Barta bounds for the 4fσ level of OB¹²⁺ at R = 2

An electron in ℝ³ has H = −½Δ − 8/r_A − 5/r_B in atomic units, with A and B fixed 2 apart. With ξ = (r_A+r_B)/2 and η = (r_B−r_A)/2, 4fσ is f(ξ)g(η), where f has no node and g has 3 nodes. We enclose its energy E without any integral.

Bounds are rounded outwards (lower ones down, upper ones up). Gaps come from the printed bounds.

For E = −(1/2)p², 2r_Ar_B(H−E) acts on fg as the sum of
X = −(ξ²−1)∂² − 2ξ∂ + p²(ξ²−1) − 26ξ and Y = −(1−η²)∂² + 2η∂ + p²(1−η²) − 6η.
X's lowest eigenvalue α and Y's fourth β grow with p and cancel at 4fσ, so α + β ≥ 0 at some p proves E ≥ −(1/2)p². Barta's inequality, applied between the nodes, keeps them within the ranges of Xf/f and Yg/g for trial functions with the right numbers of nodes. These ratios have poles unless Xf and Yg vanish at the nodes.

From below, take p = 4.5, t = (ξ−1)/(ξ+1) in [0,1), and f = (ξ+1)^(1.89) e^(−4.5ξ). Then Xf/f has the term (9×2.89 − 26)ξ ≥ 0.01, and the rest is −18.9 − 3.572t, which runs from −18.900 at t = 0 to −22.472 at 1. Adding the ξ term's 0.01, α ≥ −22.47.
Put g = (η+0.83)(η−0.39)(η−0.9)exp(∫v dη) with v = ℓ + (η+0.83)(η−0.39)(η−0.9)(−0.5), where ℓ ≈ 0.905 + 2.053η − 0.684η² has the least degree that makes Yg vanish at −0.83, 0.39 and 0.9. Then Yg/g = 20.25 − 6η − 20.25η² − (1−η²)(2.988 + 2.754η + 3.631η² − 2.949η³ − 2.207η⁴ + 0.454η⁵ + 0.25η⁶) + 2η(0.759 + 2.412η − 0.454η² − 0.5η³) − (−6.907 − 8.241η − 15.406η² + 3.183η³ + 3η⁴), the last bracket coming from differentiating the factor (η+0.83)(η−0.39)(η−0.9). That is
24.169 + 1.005η − 0.661η² + 1.612η³ + 1.838η⁴ − 3.403η⁵ − 2.457η⁶ + 0.454η⁷ + 0.25η⁸,
whose turning and end values are 23.471 at η = −1, 23.280 at −0.75, 24.765 at 0.64 and 22.807 at 1. So β ≥ 22.80, α + β ≥ 0.33, and E ≥ −(1/2)(4.5)² ≥ −10.2. Here and below, coefficients are shown rounded, but each step and value uses the exact ones.

From above, take p = 3.8, and f = (ξ+1)^(2.42) e^(−3.8ξ). Then Xf/f has the term (7.6×3.42 − 26)ξ ≤ −0.008, and the rest is −20.812 − 5.856t, which runs from −20.812 at t = 0 to −26.668 at 1. Adding the ξ term's −0.008, α ≤ −20.82.
Put g = (η+0.79)(η−0.32)(η−0.89)exp(∫v dη) with v = ℓ + (η+0.79)(η−0.32)(η−0.89)(−0.22), where ℓ ≈ 0.742 + 1.532η − 0.220η² has the least degree that makes Yg vanish at −0.79, 0.32 and 0.89. Then Yg/g = 14.44 − 6η − 14.44η² − (1−η²)(2.160 + 2.072η + 1.984η² − 0.735η³ − 0.723η⁴ + 0.056η⁵ + 0.048η⁶) + 2η(0.693 + 1.680η − 0.128η² − 0.22η³) − (−7.866 − 6.024η − 10.622η² + 0.952η³ + 1.32η⁴)
= 20.147 − 0.662η − 0.283η² + 1.598η³ + 0.947η⁴ − 0.791η⁵ − 0.771η⁶ + 0.056η⁷ + 0.048η⁸,
whose turning and end values are 19.887 at η = −1, 20.294 at −0.38, 19.952 at 0.41, 20.297 at 0.96 and 20.289 at 1. So β ≤ 20.30, α + β ≤ −0.52, and E ≤ −(1/2)(3.8)² ≤ −7.22.

At p = 4.5, β's floor 22.80 becomes 21.95 with the node −0.83 at −0.88, 19.09 with the node −0.83 at −0.78, 22.58 with the node 0.39 at 0.34, 21.83 with the node 0.39 at 0.44, 10.49 with the node 0.9 at 0.85, 6.02 with the node 0.9 at 0.95 and 22.14 without the coefficient −0.5. Without (ξ+1)^(1.89), Xf/f would fall like −17ξ and give no bound.

Tuning p, the nodes and the polynomials in the two exponents, of the listed degrees in t and η, gives these bounds on E. It starts from a fit to the finite-difference results below. The slack is how far the floors lie under α and β at the true p.
degrees | lower | upper | gap/(−E) | slack under α, β | time
0, 3 | −9.84 | −7.42 | 31% | 5, 0.4 | 80 ms
0, 4 | −9.65 | −7.53 | 27% | 5, 0.06 | 0.1 s
1, 5 | −7.772 | −7.708 | 0.82% | 0.007, 0.02 | 0.1 s
1, 6 | −7.767 | −7.716 | 0.66% | 0.007, 0.007 | 90 ms
2, 7 | −7.7605 | −7.7584 | 0.027% | 0.002, 0.001 | 80 ms
3, 9 | −7.75922 | −7.75911 | 0.0014% | 1×10⁻⁵, 0.0001 | 0.1 s
4, 11 | −7.7591677 | −7.7591619 | 7.5×10⁻⁵% | 1×10⁻⁶, 5×10⁻⁶ | 0.3 s

Finite differences, uncertified, give E ≈ −7.75916 and α = −β ≈ −20.82, with g vanishing at η ≈ −0.802, 0.331 and 0.892.